Order of two Bloch levels at Γ in a square lattice with plane group p4gm

A particle in the infinite continuum has H = −∇² + V, with

V = −2 C₁ − 0.8 C₂
C₁ = sin 2x sin y − sin x sin 2y
C₂ = sin 4x sin y − sin x sin 4y

Lengths are in units of a/2π and energies of (2πħ/a)²/2m, for a square of side a. Reciprocal vectors G = (h, j) have integer entries, and |G|² = h² + j².

At Bloch vector k = (0, 0), sector A is even under (x, y) → (x + π, −y + π), and odd under (−x + π, y + π). Sector B is even under (−y + π, −x + π), and odd under (−x + π, y + π). Bound their lowest levels, E_A and E_B, and Δ = E_B − E_A.

Bounds are rounded outwards (lower ones down, upper ones up), and each term in a sum's upper bound is rounded up. Percentages and bounds on Δ come from the printed numbers.

Term by term V ≥ −(2×2 + 0.8×2) = −5.6, and subdividing the cell proves V ≥ v = −2.89.

Sector A has symmetrized waves of kinetic energy 1, 2, 4, …, of which eight are needed.

function | kinetic energy t | mean square
f₁ = sin y | 1 | 1/2
f₂ = sin x cos y | 2 | 1/4
f₃ = sin 2x | 4 | 1/2
f₄ = sin 2x cos 2y | 8 | 1/4
f₅ = sin x cos 3y | 10 | 1/4
f₆ = sin 4x | 16 | 1/2
f₇ = sin 4x cos 2y | 20 | 1/4
f₈ = sin x cos 5y | 26 | 1/4

C₁f₁ = −(1/2) f₂ + (1/2) f₃ − (1/2) f₄ + (1/2) f₅
C₂f₁ = −(1/2) f₅ + (1/2) f₆ − (1/2) f₇ + (1/2) f₈
Vf₁ = f₂ − f₃ + f₄ − 0.6 f₅ − 0.4 f₆ + 0.4 f₇ − 0.4 f₈

So f₁ has energy θ = 1, and squared couplings (after normalization) w₂ = 1²/2 = 0.5, w₃ = 1² = 1, w₄ = 1²/2 = 0.5, w₅ = 0.6²/2 = 0.18, w₆ = 0.4² = 0.16, w₇ = 0.4²/2 = 0.08 and w₈ = 0.4²/2 = 0.08. W = V − v is nonnegative with mean 2.89 in f₁, so Cauchy–Schwarz gives W ≥ |Wf₁⟩⟨Wf₁|/⟨f₁, Wf₁⟩ (Aronszajn). This rank-one term lifts the lowest level of −∇² + v from −1.89 to at least E, for any E between that and the next level, −0.89, at which Σ w/(t + v − E) ≤ 2.89²/(E + 1.89) − 2.89. At E = −0.98 the left side is 0.5/0.09 + 1/2.09 + 0.5/6.09 + 0.18/8.09 + 0.16/14.09 + 0.08/18.09 + 0.08/24.09 ≤ 5.556 + 0.479 + 0.083 + 0.023 + 0.012 + 0.005 + 0.004 = 6.162 and the right is at least 6.288, so E_A ≥ −0.98. V averages 0 in f₂, so f₁ + u f₂ has energy (1 + u + u²)/(1 + 0.5 u²), and u = −0.73 gives E_A ≤ 0.64.

Sector B starts at t = 1, 2, 5, …, of which six are needed.

function | t | mean square
g₁ = cos x − cos y | 1 | 1
g₂ = sin x sin y | 2 | 1/4
g₃ = sin 2x sin 2y | 8 | 1/4
g₄ = sin 3x sin y + sin x sin 3y | 10 | 1/2
g₅ = sin 4x sin 2y + sin 2x sin 4y | 20 | 1/2
g₆ = sin 5x sin y + sin x sin 5y | 26 | 1/2

C₁g₁ = g₂ − g₃ + (1/2) g₄
C₂g₁ = (1/2) g₄ − (1/2) g₅ + (1/2) g₆
Vg₁ = −2 g₂ + 2 g₃ − 1.4 g₄ + 0.4 g₅ − 0.4 g₆

Here θ = 1, and w₂ = 2²/4 = 1, w₃ = 2²/4 = 1, w₄ = 1.4²/2 = 0.98, w₅ = 0.4²/2 = 0.08 and w₆ = 0.4²/2 = 0.08. Now W has mean 2.89, and E = −1.05 lies between −1.89 and −0.89. The sum is 1/0.16 + 1/6.16 + 0.98/8.16 + 0.08/18.16 + 0.08/24.16 ≤ 6.250 + 0.163 + 0.121 + 0.005 + 0.004 = 6.543, against 2.89²/0.84 − 2.89 ≥ 7.052, so E_B ≥ −1.05. V averages 0 in g₂, so g₁ + u g₂ has energy (1 − u + 0.5 u²)/(1 + 0.25 u²), and u = 1.2 gives E_B ≤ 0.39.

So far −1.69 ≤ Δ ≤ 1.37, which leaves the order open. Now let P project on a sector's n functions of least kinetic energy, listed above or not. Ritz's upper bound ignores the rest. Schur's lower bound keeps the couplings to them, but lowers V to −2.89 among them. Aronszajn's lowers W = V + 2.89 ≥ 0 to WP(PWP)⁻¹PW, and also bounds the second level, which Temple's inequality needs.

sector | n | Ritz (upper) | Schur | Aronszajn | Temple | (upper − best lower)/splitting | time
A | 1 | 1.00 | −1.20 | −0.98 | no bound | 1902% | 3 ms
A | 3 | 0.41 | 0.15 | 0.19 | −0.70 | 211% | 4 ms
A | 7 | 0.313 | 0.248 | 0.252 | −0.103 | 59% | 4 ms
A | 17 | 0.2677 | 0.2625 | 0.2626 | 0.1948 | 4.9% | 4 ms
A | 40 | 0.2630599 | 0.2630505 | 0.2630506 | 0.2627608 | 0.0089% | 8 ms
A | 89 | 0.26305101 | 0.26305099 | 0.26305099 | 0.26305093 | 1.9×10⁻⁵% | 17 ms
B | 1 | 1.00 | −1.37 | −1.05 | −34.63 | 1969% | 4 ms
B | 3 | 0.36 | 0.08 | 0.11 | −0.56 | 240% | 3 ms
B | 7 | 0.1680 | 0.1576 | 0.1580 | 0.0703 | 9.6% | 4 ms
B | 16 | 0.15908 | 0.15891 | 0.15891 | 0.15616 | 0.16% | 5 ms
B | 36 | 0.15892654 | 0.15892648 | 0.15892648 | 0.15892453 | 5.8×10⁻⁵% | 5 ms

Hence −0.10412453 ≤ Δ ≤ −0.10412445, and B is lower. Among all the levels at this k (uncertified), E_A is shared by bands 3 and 4 and E_B is band 2.

First-order perturbation theory gives Δ = 0, missing the splitting. Second order gives 1 − 0.5/1 − 1/3 − 0.5/7 − 0.18/9 − 0.16/15 − 0.08/19 − 0.08/25 ≈ 0.0572 for A, which is provably too low, by about 198% of |Δ|. For B it gives 1 − 1/1 − 1/7 − 0.98/9 − 0.08/19 − 0.08/25 ≈ −0.2592, which is provably too low, by about 402% of |Δ|.

Against E_B ≈ 0.15893, at n = 7 the Ritz value, 0.16791, is 0.00898 too high and the Schur bound, 0.15767, is 0.00126 too low. The omitted part of the state has mean kinetic energy 23 and mean potential −0.2 (uncertified), where the bound assumes −2.89. Giving every omitted function the least of their kinetic energies, 17, makes the Schur bound 0.15266, which multiplies its error by 5.0. Using the floor −5.6 instead makes the Schur bound 0.15604, which multiplies its error by 2.3.